A gap by homotopy, when a simple bound is too crude: 6 electrons in 6 orbitals of protonated hydrogen cyanide with its C–N–H4 angle at 135°

Protonated hydrogen cyanide (CH₂N⁺, SMILES C#[NH+]), with its C–N–H4 angle set to 135°. It lies in the xy plane. Bond lengths in Å: C–N 1.13; C–H3 1.07; N–H4 1.02. We keep 6 electrons in 6 localized RHF/cc-pVDZ orbitals, and freeze the other 8. Filled in the mean field: 1 = σ(C–H3), 2 = σ(C–N–H4), 3 = πz(C–N). Empty: 4 = π*(C–N), 5 = πz*(C–N), 6 = σ*(C–H3).
H = Σ h_pq E_pq + ½ Σ (pq|rs) (E_pq E_rs − δ_qr E_ps), where E_pq = a†_p↑ a_q↑ + a†_p↓ a_q↓. It is defined by these rounded integrals, in millihartree, with h_pq = h_qp and (pq|rs) = (qp|rs) = (rs|pq). Any others are small, and are set to zero.
h11 = −3217, h22 = −3188, h33 = −3132, h44 = −2802, h55 = −2776, h66 = −2129, h12 = −14, h14 = −3, h16 = −307, h24 = 14, h26 = 6, h35 = 2, h46 = −2
(11|11) = 725, (11|22) = 328, (11|33) = 377, (11|44) = 476, (11|55) = 456, (11|66) = 659, (22|22) = 580, (22|33) = 505, (22|44) = 486, (22|55) = 477, (22|66) = 299, (33|33) = 559, (33|44) = 485, (33|55) = 533, (33|66) = 343, (44|44) = 558, (44|55) = 509, (44|66) = 428, (55|55) = 554, (55|66) = 410, (66|66) = 682
(12|12) = 9, (13|13) = 16, (14|14) = 48, (15|15) = 43, (16|16) = 151, (23|23) = 22, (24|24) = 106, (25|25) = 15, (26|26) = 5, (34|34) = 15, (35|35) = 152, (36|36) = 9, (45|45) = 22, (46|46) = 25, (56|56) = 22
(11|12) = 1, (11|14) = 1, (11|16) = 36, (11|24) = −94, (11|26) = 3, (11|35) = 118, (22|12) = 1, (22|14) = −1, (22|16) = 65, (22|24) = 83, (22|26) = −4, (22|35) = −84, (33|12) = −1, (33|16) = 79, (33|24) = 38, (33|26) = −3, (33|35) = −55, (33|46) = 3, (44|14) = −2, (44|16) = 104, (44|24) = −21, (44|35) = 17, (44|46) = 2, (55|16) = 98, (55|24) = 4, (55|26) = −2, (55|35) = −2, (55|46) = 2, (66|14) = 2, (66|16) = −30, (66|24) = −84, (66|26) = 3, (66|35) = 105
(12|14) = −18, (12|16) = 2, (12|24) = −3, (12|26) = 6, (12|35) = 2, (12|46) = −13, (13|15) = 24, (13|23) = 2, (13|25) = 1, (13|36) = 10, (13|56) = 17, (14|16) = −1, (14|24) = 4, (14|26) = −13, (14|46) = 30, (15|23) = 2, (15|25) = 3, (15|36) = 17, (15|45) = −1, (15|56) = 27, (16|24) = −28, (16|26) = −1, (16|35) = 35, (16|46) = 1, (23|25) = −8, (23|34) = 2, (23|36) = 1, (23|45) = −16, (23|56) = 2, (24|26) = −3, (24|35) = −100, (24|46) = 3, (25|34) = −12, (25|36) = 1, (25|45) = −1, (25|56) = 2, (26|35) = 2, (26|46) = −11, (34|45) = 4, (35|46) = −1, (36|56) = 14

The aim is a proved window on the lowest singlet level of one symmetry, starting from an operator below H whose levels can be written down. The exact low levels and their states were computed first, by diagonalization. No proof relies on them, but they were used to pose the problem, and help to choose the symmetry, where to start, which bounds to try or keep and when to stop. A ket such as |22u0d0⟩ is the normalized, spin-adapted configuration with those occupations n1, n2, …, where u and d are single electrons that raise and lower the running spin by ½ (Condon–Shortley phases, creators in orbital order). Numbers are shown rounded, so 0.00 need not be exactly zero, and bounds are rounded outwards. Any number whose inputs aren't all shown comes from unrounded values, and a list of the lowest or largest may stop within a tie.

Setting up
Every term of H conserves the parity of n3 + n5. E₁ ≤ E₂ ≤ … are the levels of H on the 95 singlet configurations of 6 electrons with n3 + n5 even.
Measure energies from ⟨222000|H|222000⟩ = 2h11 + 2h22 + 2h33 + (11|11) + (22|22) + (33|33) + 4(11|22) + 4(11|33) + 4(22|33) − 2(12|12) − 2(13|13) − 2(23|23) = −2·3217 − 2·3188 − 2·3132 + 725 + 580 + 559 + 4·328 + 4·377 + 4·505 − 2·9 − 2·16 − 2·22 = −12464. The mean field of |222000⟩, F_pq = h_pq + Σ_r n_r [(pq|rr) − ½(pr|rq)], has F11 = −1107, F22 = −973, F33 = −847, F44 = −77, F55 = −54, F66 = 308, F12 = −16 and F46 = 8, with the rest at most 1 in size.
The lowest diagonal energies:
  |222000⟩ at 0
  ⟨22u0d0|H|22u0d0⟩ = F55 − F33 − (33|55) + 2(35|35) = −54 + 847 − 533 + 2·152 = 564 (πz → πz*)
  ⟨2u2d00|H|2u2d00⟩ = F44 − F22 − (22|44) + 2(24|24) = −77 + 973 − 486 + 2·106 = 622 (σ(C–N–H4) → π*)
  |u22d00⟩ at 650, |220200⟩ at 747, |220020⟩ at 871

A trial state for E₁
Let ψ be the normalized lowest state in a trial space of selected configurations, with the mean μ (an upper bound), the residual r = (H − μ)ψ and the variance σ² = |r|². Select |222000⟩. Then μ = 0.0 and σ² = 104000. Adding a configuration f, with residual r and Δ = H_ff − μ, should lower μ by the second-order gain √(Δ²/4 + r²) − Δ/2 ≈ r²/Δ. Each addition cancels its share of σ², but brings new residuals.
Candidates to add:
  |220020⟩ (πz² → πz*²): r = 152, Δ = 871, gain 26, share 22%
  |2uudd0⟩ (σ(C–N–H4) πz → π* πz*): r = 152.4, Δ = 1110, gain 21, share 22%
  |2udud0⟩: r = 112, Δ = 910, gain 14, share 12%
  |202200⟩ (σ(C–N–H4)² → π*²): r = 106, Δ = 1198, gain 9.3, share 11%
  |u2d0ud⟩: r = −52, Δ = 1219.5, gain 2.2, share 3%
  |022002⟩ (σ(C–H3)² → σ*²): r = 151, Δ = 1903, gain 12, share 22%
Add all but |202200⟩ and |u2d0ud⟩, the best four of these for μ. Then μ = −57.07 and σ² = 21600. If the first level is E and the second is at least β > μ, then ⟨(H − E)(H − β)⟩ ≥ 0 gives Temple's bound E ≥ μ − σ²/(β − μ), whose last term is the loss.

Dropping every square
For any occupations ν, put ρ_pp = n_p − ν_p and, for p < q, ρ_pq = E_pq + E_qp. With a and b running over these pairs, H = c + Σ u_a ρ_a + W, where W = ½ Σ (a|b) ρ_a ρ_b and u_pq = h_pq + Σ_r [ν_r (pq|rr) − ½(pr|rq)]. Any part of W with a positive definite matrix is a sum of squares and can be dropped, as in Onsager's argument.
Take ν from |222000⟩, so that u_pq = F_pq + ½ Σ_r (ν_r − 1)(pr|rq):
  u11 = −1107 + ½(725 + 9 + 16 − 48 − 43 − 151) = −853
  u22 = −973 + ½(9 + 580 + 22 − 106 − 15 − 5) = −730.5
  u33 = −847 + ½(16 + 22 + 559 − 15 − 152 − 9) = −636.5
  u44 = −77 + ½(48 + 106 + 15 − 558 − 22 − 25) = −295
  u55 = −54 + ½(43 + 15 + 152 − 22 − 554 − 22) = −248
  u66 = 308 + ½(151 + 5 + 9 − 25 − 22 − 682) = 26
  u24 = 1 + ½(−18 + 83 + 2 + 21 + 1 + 11) = 51
  u35 = −1 + ½(24 − 8 − 55 − 4 + 2 − 14) = −28.5
  u12 = −17, u14 = −1, u16 = 13.5, u26 = −5.5, u46 = 5
There W has the mean ½ Σ (pq|pq)⟨ρ_pq²⟩ = 48 + 43 + 151 + 106 + 15 + 5 + 15 + 152 + 9 = 544, so c = −544. The rounded matrix (a|b) is positive definite, by an exact check, once 0.5 is added to each (pq|pq) with p < q. As ρ_pq² ≤ 4, this shows that W ≥ −½·0.5·4·15 = −15. That leaves the one-electron operator 3881 + Σ u_pq E_pq. Rotating the orbitals within each symmetry to diagonalize u turns its diagonal into −855.6, −734.1, −638.6, −289.1, −245.9 and 26.3. The lowest fillings in this sector:
  222000, one singlet: 3881 − 2·855.56 − 2·734.1 − 2·638.6 = −575.5
  221010, one singlet: −575.5 + 638.6 − 245.9 = −182.8
  212100, one singlet: −575.5 + 734.1 − 289.1 = −130.5
  122100, one singlet: −575.5 + 855.56 − 289.15 = −9.1
  220200, one singlet: −575.5 + 2·638.6 − 2·289.15 = 123.4
  212001, one singlet: −575.5 + 734.1 + 26.3 = 184.9
So E₁ ≥ −576, E₂ ≥ −183, E₄ ≥ −10 and E₅ ≥ 123. With β = −183, which isn't above μ, there's no bound yet.

Putting the squares back gradually
Call that one-electron operator B. As V = H − B ≥ 0, every level of H(s) = B + sV rises with s. So start from a level of B that is high enough, and raise s, so that the level below rises towards it. A lower bound on that level there holds for all larger s, which leaves one level fewer to follow (Goerisch's and Plum's homotopy).
The eigenvalues θ₁ ≤ θ₂ ≤ … of H in a trial space of selected configurations (Ritz values) bound the levels from above. Their unit vectors φ_k, with the largest coefficient positive, have residuals r_k = (H − θ_k)φ_k outside that space. Lehmann's bound is Temple's for m states at once. If level m + 1 is at least β > θ_m, then levels 1 to m are at least the eigenvalues, in order, of the matrix L_kl = θ_k δ_kl − r_k·r_l/√((β − θ_k)(β − θ_l)). For every s, select the 64 configurations with at most three electrons moved from |222000⟩. Each bound is L's top eigenvalue. At each stage, scan all the remaining s up to 1, in steps of 0.02, and take the one with the highest bound plus 15s, which favours long steps. The rows show that s, up to two others near it and the one nearest the estimate. The homotopy was run from each of B's levels 3 to 8, in each of three trial spaces. The run below was picked, among those of at most four stages that raise s at least twice, for a wide gap at a low cost. A run with more stages reached β = 192 (computed).
At s = 0, θ₄ = −9 belongs to 0.98|u22d00⟩ + 0.14|2u2d00⟩ + …, in which ⟨V⟩ = 635. So it should reach β = 123 near s = 132/635 = 0.21. From the scan:
  s = 0.18: θ₄ = 103.4, L44 = 103.4 − 60.9/19.6 = 100.3, level 4 ≥ 100
  s = 0.2: θ₄ = 115.7, L44 = 115.75 − 76.2/7.25 = 105.2, level 4 ≥ 105
  s = 0.24: θ₄ = 140.3, too far
Take s = 0.2, so E₄ ≥ 105.
At s = 0.2, θ₃ = 40 belongs to 0.85|2u2d00⟩ − 0.44|22u0d0⟩ + …, in which ⟨V⟩ = 844. So it should reach β = 105 near s = 0.2 + 65/844 = 0.28. From the scan:
  s = 0.24: θ₃ = 73.6, L33 = 73.6 − 59.5/31.4 = 71.7, level 3 ≥ 71
  s = 0.26: θ₃ = 90.0, L33 = 90.04 − 73.0/15.0 = 85.2, level 3 ≥ 85
  s = 0.28: θ₃ = 106.4, too far
  s = 0.3: θ₃ = 122.5, too far
Take s = 0.26, so E₃ ≥ 85.
At s = 0.26, θ₂ = −15 belongs to 0.86|22u0d0⟩ + 0.50|2u2d00⟩ + …, in which ⟨V⟩ = 573. So it should reach β = 85 near s = 0.26 + 100/573 = 0.43. From the scan:
  s = 0.3: θ₂ = 8.1, L22 = 8.1 − 33.5/76.9 = 7.7, level 2 ≥ 7
  s = 0.38: θ₂ = 52.4, L22 = 52.4 − 51.4/32.6 = 50.8, level 2 ≥ 50
  s = 0.42: θ₂ = 74.0, L22 = 74.04 − 66.56/10.96 = 67.97, level 2 ≥ 67
  s = 0.44: θ₂ = 84.8, L22 = 84.7642 − 76.25/0.2358 = −238.6, the other entries lift the top eigenvalue to −238.0, level 2 ≥ −238
Take s = 0.42, so E₂ ≥ 67.

Closing the window on E₁
With β = 67, E₁ ≥ −57.07 − 21600/124 = −232. From here, aim for a window of at most 2 on E₁.

Improving the trial state for E₁
The largest |r| are 82 on |202200⟩, 48 on |u2d0ud⟩ and 45 on |022200⟩. Totals above each cut:
  above 30: eight configurations, gain 12, share 82%
  above 20: 11 configurations, gain 13, share 90%
  above 10: 17 configurations, gain 15, share 97%
  above 5: 24 configurations, gain 15, share 99%
This step's goal is to bring the window on E₁ below 1.8. Of the cuts on |r| that were tried (50, 30, 20, 10 and 5), take the highest that meets the goal. Add all above 5, and then any whose new residuals are above it, which takes the trial space from five to 42 configurations. Then μ = −72.14 and σ² = 144. So E₁ ≥ −72.139 − 144/139 = −73.18.

Result
So E₁ lies in [−73.18, −72.13], a window of 1.05. Diagonalization gives E₁ = −72.228 and E₂ = 365 (computed).

A second case: one C–H σ bond and one C–N π bond of protonated hydrogen cyanide with its C–H3 bond stretched to 1.90 Å

Protonated hydrogen cyanide (CH₂N⁺, SMILES C#[NH+]), with its C–H3 bond stretched from 1.07 to 1.90 Å. Bond lengths in Å: C–N 1.13. We keep 4 electrons in 4 localized RHF/cc-pVDZ orbitals, and freeze the other 10. Filled in the mean field: 1 = σ(C–H3), 2 = π(C–N). Empty: 3 = π*(C–N), 4 = σ*(C–H3).
Now H has these integrals:
h11 = −2083, h22 = −2036, h33 = −1717, h44 = −1524, h14 = −246, h23 = −111
(11|11) = 564, (11|22) = 344, (11|33) = 432, (11|44) = 464, (22|22) = 566, (22|33) = 525, (22|44) = 250, (33|33) = 555, (33|44) = 306, (44|44) = 593
(12|12) = 15, (13|13) = 49, (14|14) = 132, (23|23) = 145, (24|24) = 5, (34|34) = 16
(11|14) = 83, (11|23) = 101, (22|14) = 86, (22|23) = −65, (33|14) = 116, (33|23) = 11, (44|14) = −76, (44|23) = 64
(12|13) = 26, (12|24) = 8, (12|34) = 15, (13|24) = 14, (13|34) = 27, (14|23) = 36, (24|34) = 8

The aim is a proved window on the lowest singlet level of one symmetry, starting from an operator below H whose levels can be written down. Again the exact levels and states were used to pose the problem, and help to choose the symmetry, where to start, which bounds to try or keep and when to stop.

Setting up
Every term of H conserves the parity of n2 + n3. E₁ ≤ E₂ ≤ … are the levels of H on the 12 singlet configurations of 4 electrons with n2 + n3 even.
Measure energies from ⟨2200|H|2200⟩ = 2h11 + 2h22 + (11|11) + (22|22) + 4(11|22) − 2(12|12) = −2·2083 − 2·2036 + 564 + 566 + 4·344 − 2·15 = −5762. The mean field of |2200⟩ has F11 = −846, F22 = −797, F33 = 3 and F44 = −233, with the rest at most 1 in size.
The lowest diagonal energies:
  |2200⟩ at 0
  ⟨u20d|H|u20d⟩ = F44 − F11 − (11|44) + 2(14|14) = −233 + 846 − 464 + 2·132 = 413 (σ → σ*)
  ⟨2ud0|H|2ud0⟩ = F33 − F22 − (22|33) + 2(23|23) = 3 + 797 − 525 + 2·145 = 565 (π → π*)
  |udud⟩ at 588.5, |0202⟩ at 791

A trial state for E₁
Select |2200⟩. Then μ = 0.0 and σ² = 44800.
Candidates to add:
  |2020⟩ (π² → π*²): r = 145, Δ = 911, gain 23, share 47%
  |udud⟩: r = −50, Δ = 588.5, gain 4.2, share 6%
  |0220⟩: r = 49, Δ = 1187, gain 2.0, share 5%
  |0202⟩ (σ² → σ*²): r = 132, Δ = 791, gain 21, share 39%
Add |2020⟩ and |0202⟩, the best two of these for μ. Then μ = −42.9 and σ² = 7950.

Dropping every square
Take ν from |2200⟩, so that u_pq = F_pq + ½ Σ_r (ν_r − 1)(pr|rq):
  u11 = −846 + ½(564 + 15 − 49 − 132) = −647
  u22 = −797 + ½(15 + 566 − 145 − 5) = −581.5
  u33 = 3 + ½(49 + 145 − 555 − 16) = −185.5
  u44 = −233 + ½(132 + 5 − 16 − 593) = −469
  u14 = 1 + ½(83 + 8 − 27 + 76) = 71
  u23 = 0 + ½(26 − 65 − 11 − 8) = −29
There W has the mean ½ Σ (pq|pq)⟨ρ_pq²⟩ = 49 + 132 + 145 + 5 = 331, so c = −331. The matrix (a|b) is positive definite, by an exact check, so W ≥ 0. That leaves the one-electron operator 2126 + Σ u_pq E_pq. Rotating the orbitals within each symmetry to diagonalize u turns its diagonal into −671.9, −583.6, −183.4 and −444.1. The lowest fillings in this sector:
  2200, one singlet: 2126 − 2·671.85 − 2·583.6 = −384.9
  1201, one singlet: −384.9 + 671.85 − 444.15 = −157.2
  2002, one singlet: −384.9 + 2·583.6 − 2·444.15 = −106.0
  2110, one singlet: −384.9 + 583.6 − 183.4 = 15.3
  0202, one singlet: −384.9 + 2·671.85 − 2·444.15 = 70.5
  1111, two singlets: −384.9 + 671.85 + 583.6 − 183.4 − 444.15 = 243.0
  2020, one singlet: −384.9 + 2·583.6 − 2·183.4 = 415.5
So E₁ ≥ −385, E₂ ≥ −158, E₅ ≥ 70 and E₆ ≥ 243. With β = −158, which isn't above μ, there's no bound yet.

Putting the squares back gradually
For every s, select the 11 configurations with at most three electrons moved from |2200⟩. The homotopy was run from each of B's levels 3 to 8, in each of two trial spaces. The run below was picked, among those of at most four stages that raise s at least twice, for a wide gap at a low cost.
At s = 0, θ₅ = 70 belongs to 0.89|0202⟩ + 0.44|u20d⟩ + …, in which ⟨V⟩ = 490. So it should reach β = 243 near s = 173/490 = 0.35. From the scan:
  s = 0.16: θ₅ = 157.1, L55 = 157.1 − 349/85.9 = 153.0, level 5 ≥ 153
  s = 0.24: θ₅ = 231.3, L55 = 231.325 − 342/11.675 = 202.0, the other entries lift the top eigenvalue to 220.0, level 5 ≥ 220
  s = 0.26: θ₅ = 259.0, too far
  s = 0.36: θ₅ = 334.0, too far
Take s = 0.24, so E₅ ≥ 220.
At s = 0.24, θ₄ = 207 belongs to 0.96|0202⟩ − 0.19|2002⟩ + …, in which ⟨V⟩ = 690. So it should reach β = 220 near s = 0.24 + 13/690 = 0.26. From the scan:
  s = 0.24: θ₄ = 207.0, L44 = 206.996 − 747/13.004 = 149.6, the other entries lift the top eigenvalue to 160.7, level 4 ≥ 160
  s = 0.26: θ₄ = 220.8, too far
Take s = 0.24, so E₄ ≥ 160. There θ₃ = 159.9 leaves no room for another step, but the same matrix gives E₃ ≥ 148.
At s = 0.24, θ₂ = −5 belongs to 0.94|u20d⟩ + 0.28|2200⟩ + …, in which ⟨V⟩ = 564. So it should reach β = 148 near s = 0.24 + 153/564 = 0.51. From the scan:
  s = 0.4: θ₂ = 75.5, L22 = 75.5 − 28.4/72.5 = 75.1, level 2 ≥ 75
  s = 0.46: θ₂ = 101.4, L22 = 101.4 − 123/46.6 = 98.8, level 2 ≥ 98
  s = 0.52: θ₂ = 125.5, L22 = 125.5 − 307/22.5 = 111.9, level 2 ≥ 111
Take s = 0.52, so E₂ ≥ 111.

Closing the window on E₁
With β = 111, E₁ ≥ −42.9 − 7950/154 = −95. From here, aim for a window of at most 10 on E₁.

Improving the trial state for E₁
The largest |r| are 47 on |udud⟩, 43 on |0220⟩ and 42 on |0022⟩. Add all above 30, and then any whose new residuals are above it, which takes the trial space from three to eight configurations. Then μ = −53.6 and σ² = 971. So E₁ ≥ −53.62 − 971/165 = −59.6.

Result
So E₁ lies in [−59.6, −53.6], a window of 6. Diagonalization gives E₁ = −55.03 and E₂ = 280 (computed).